Uncertainty principles compared for a three-term power-law potential in three dimensions

(a) A particle in three dimensions has H = −∇² + V with V = r² − 16/r + 2/r² (ħ²/2m = 1). E₀ is its lowest energy. Find which inequalities for the kinetic energy T bound E₀, and how well.
(b) A particle in three dimensions has H = −∇² + V with V = r² − 16/r + 6/r² (ħ²/2m = 1). E₀ is its lowest energy with angular momentum ℓ = 2. The rest is as in (a).
(c) A particle in three dimensions has H = −∇² + V with V = r² − 16/r + 8/r² (ħ²/2m = 1). E₀ is its lowest energy with angular momentum ℓ = 3. The rest is as in (a).

Bounds are rounded outwards (lower ones down, upper ones up). Gaps and percentages come from the rounded numbers as printed.

(a) The ground state has no node, so work among radial states. Here ∇²ψ = ψ″ + 2ψ′/r, with weight r².

The radial field r^q has divergence (q + 2)r^(q − 1), so Cauchy–Schwarz gives 4T⟨r^(2q)⟩ ≥ (q + 2)²⟨r^(q − 1)⟩². The power means ⟨r^k⟩^(1/k) grow with k.

Hardy, q = −1. T ≥ (1/4)⟨1/r²⟩, so H ≥ U = r² − 16/r + 9/(4r²), and
  r²(U + 227/8) = r⁴ + 227r²/8 − 16r + 9/4 = (r − 1/4)²(r² + r/2 + 9/16) + 28(r − 9/32)² ≥ 0
gives E₀ ≥ −227/8 > −28.38.

Coulomb, q = 0. With s = 1/⟨1/r⟩, T ≥ 1/s², while ⟨r²⟩ ≥ s², ⟨1/r⟩ = 1/s and ⟨1/r²⟩ ≥ 1/s². So ⟨H⟩ ≥ F = s² − 16/s + 3/s², and
  s²(F + 64/3) = s⁴ + 64s²/3 − 16s + 3 = (64/3)(s − 3/8)² + s⁴ ≥ 0
gives E₀ ≥ −64/3 > −21.34.

Heisenberg, q = 1. With s = √⟨r²⟩, T ≥ 9/(4s²). But ⟨1/r⟩ ≥ 1/s points the wrong way for −16/r, so the minimum of s² − 16/s + 17/(4s²), about −14.78, is not shown to be a bound. Numerically it lies above E₀.

Sharing T. A share α holds off the attraction, as αT − 16⟨1/r⟩ ≥ −64/α by q = 0, and the rest uses q = 1, with s = √⟨r²⟩ and T ≥ 9/(4s²). The best share is near 1. For α = 15/16 the rest is at least F = s² + 137/(64s²), and
  s²(F − 23/8) = s⁴ − 23s²/8 + 137/64 = (s² − 23/16)² + 19/256 ≥ 0
gives E₀ ≥ −1024/15 + 23/8 = −7847/120 > −65.40.

Upper bound. The mean energy of any trial state is at least E₀. The state ψ = r e^(−ar) has ⟨rⁿ⁺¹⟩/⟨rⁿ⟩ = (n + 5)/(2a), and kinetic energy a²/3. So ⟨H⟩ = a²/3 + 15/(2a²) − 8a + 2a²/3, which has a minimum near a = 4.11, and a = 4 gives E₀ ≤ 16/3 + 15/32 − 32 + 32/3 = −497/32 < −15.53.

So −21.34 ≤ E₀ ≤ −15.53, a gap of 35% of the zero-point energy (16.4). Numerically (uncertified) E₀ ≈ −15.549. On the same scale the lower bounds −28.38, −21.34 and −65.40 miss it by 78%, 35% and 304%, and the upper by 0.12%.

(b) Writing ψ = r²Yf(r), with Y a spherical harmonic, makes f a radial function in 7 dimensions, with ∇²f = f″ + 6f′/r and weight r⁶.

The radial field r^q has divergence (q + 6)r^(q − 1), so Cauchy–Schwarz gives 4T⟨r^(2q)⟩ ≥ (q + 6)²⟨r^(q − 1)⟩².

Hardy, q = −1. T ≥ (25/4)⟨1/r²⟩, so H ≥ U = r² − 16/r + 49/(4r²), and
  r²(U + 17/5) = r⁴ + 17r²/5 − 16r + 49/4 = (r² − 3/2)² + (32/5)(r − 5/4)² ≥ 0
gives E₀ ≥ −17/5 = −3.4.

Coulomb, q = 0. With s = 1/⟨1/r⟩, T ≥ 9/s², while ⟨r²⟩ ≥ s², ⟨1/r⟩ = 1/s and ⟨1/r²⟩ ≥ 1/s². So ⟨H⟩ ≥ F = s² − 16/s + 15/s², and
  s²(F + 37/20) = s⁴ + 37s²/20 − 16s + 15 = (s − 7/5)²(s² + 14s/5 + 191/25) + (9/100)(s − 8/15)² ≥ 0
gives E₀ ≥ −37/20 = −1.85.

Heisenberg, q = 1. With s = √⟨r²⟩, T ≥ 49/(4s²). But ⟨1/r⟩ ≥ 1/s points the wrong way for −16/r, so the minimum of s² − 16/s + 73/(4s²), about −0.3239, is not shown to be a bound. Numerically it lies above E₀.

Sharing T. A share α holds off the attraction, as αT − 16⟨1/r⟩ ≥ −64/(9α) by q = 0, and the rest uses q = 1, with s = √⟨r²⟩ and T ≥ 49/(4s²). The best share is near 1. For α = 15/16 the rest is at least F = s² + 433/(64s²), and
  s²(F − 26/5) = s⁴ − 26s²/5 + 433/64 = (s² − 13/5)² + 9/1600 ≥ 0
gives E₀ ≥ −1024/135 + 26/5 = −322/135 > −2.386.

Upper bound. Take f = φ = r^(5/2) e^(−4r), so that f′/φ = 5/(2r) − 4. Averaging over the normalized φ², ⟨rⁿ⁺¹⟩/⟨rⁿ⟩ = (n + 12)/8, so ⟨1/r²⟩ = 32/55, ⟨1/r⟩ = 8/11 and ⟨r²⟩ = 39/16. Then
  kinetic = ⟨16 − 20/r + 25/(4r²)⟩ = 16 − 160/11 + 40/11 = 56/11
  potential = ⟨r² − 16/r + 6/r²⟩ = 39/16 − 128/11 + 192/55 = −5023/880
and E₀ ≤ 56/11 − 5023/880 = −543/880 < −0.617.

So −1.850 ≤ E₀ ≤ −0.617, a gap of 13% of the height above the bottom of the well (9.48). Numerically (uncertified) E₀ ≈ −0.6474. On the same scale the lower bounds −3.400, −1.850 and −2.386 miss it by 29%, 13% and 18%, and the upper by 0.32%.

(c) Writing ψ = r³Yf(r), with Y a spherical harmonic, makes f a radial function in 9 dimensions, with ∇²f = f″ + 8f′/r and weight r⁸.

The radial field r^q has divergence (q + 8)r^(q − 1), so Cauchy–Schwarz gives 4T⟨r^(2q)⟩ ≥ (q + 8)²⟨r^(q − 1)⟩².

Hardy, q = −1. T ≥ (49/4)⟨1/r²⟩, so H ≥ U = r² − 16/r + 81/(4r²), and
  r²(U − 23/50) = r⁴ − 23r²/50 − 16r + 81/4 = (r² − 27/10)² + (400/81)(r − 81/50)² + 7r²/4050 ≥ 0
gives E₀ ≥ 23/50 = 0.46.

Coulomb, q = 0. With s = 1/⟨1/r⟩, T ≥ 16/s², while ⟨r²⟩ ≥ s², ⟨1/r⟩ = 1/s and ⟨1/r²⟩ ≥ 1/s². So ⟨H⟩ ≥ F = s² − 16/s + 24/s², and
  s²(F − 7/4) = s⁴ − 7s²/4 − 16s + 24 = (s² − 19/6)² + (55/12)(s − 96/55)² + 17/1980 ≥ 0
gives E₀ ≥ 7/4 = 1.75.

Heisenberg, q = 1. With s = √⟨r²⟩, T ≥ 81/(4s²). But ⟨1/r⟩ ≥ 1/s points the wrong way for −16/r, so the minimum of s² − 16/s + 113/(4s²), about 3.014, is not shown to be a bound. Numerically it lies above E₀.

Sharing T. A share α holds off the attraction, as αT − 16⟨1/r⟩ ≥ −4/α by q = 0, and the rest uses q = 1, with s = √⟨r²⟩ and T ≥ 81/(4s²). The best share is near 0.82. For α = 3/4 the rest is at least F = s² + 209/(16s²), and
  s²(F − 36/5) = s⁴ − 36s²/5 + 209/16 = (s² − 18/5)² + 41/400 ≥ 0
gives E₀ ≥ −16/3 + 36/5 = 28/15 > 1.86.

Upper bound. The state f = r e^(−a²r²/2) has ⟨rⁿ⁺²⟩/⟨rⁿ⟩ = (n + 11)/(2a²) and ⟨r⟩ = 256/(63√π·a), and kinetic energy 67a²/18. So ⟨H⟩ = 67a²/18 + 11/(2a²) − 4096a/(315√π) + 16a²/9, which has a minimum near a = 1.22, and a = 5/4 gives E₀ ≤ 1675/288 + 88/25 − 1024/(63√π) + 25/9 < 2.95.

So 1.86 ≤ E₀ ≤ 2.95, a gap of 11% of the height above the bottom of the well (9.94). Numerically (uncertified) E₀ ≈ 2.847. On the same scale the lower bounds 0.46, 1.75 and 1.86 miss it by 24%, 11% and 9.9%, and the upper by 1.0%.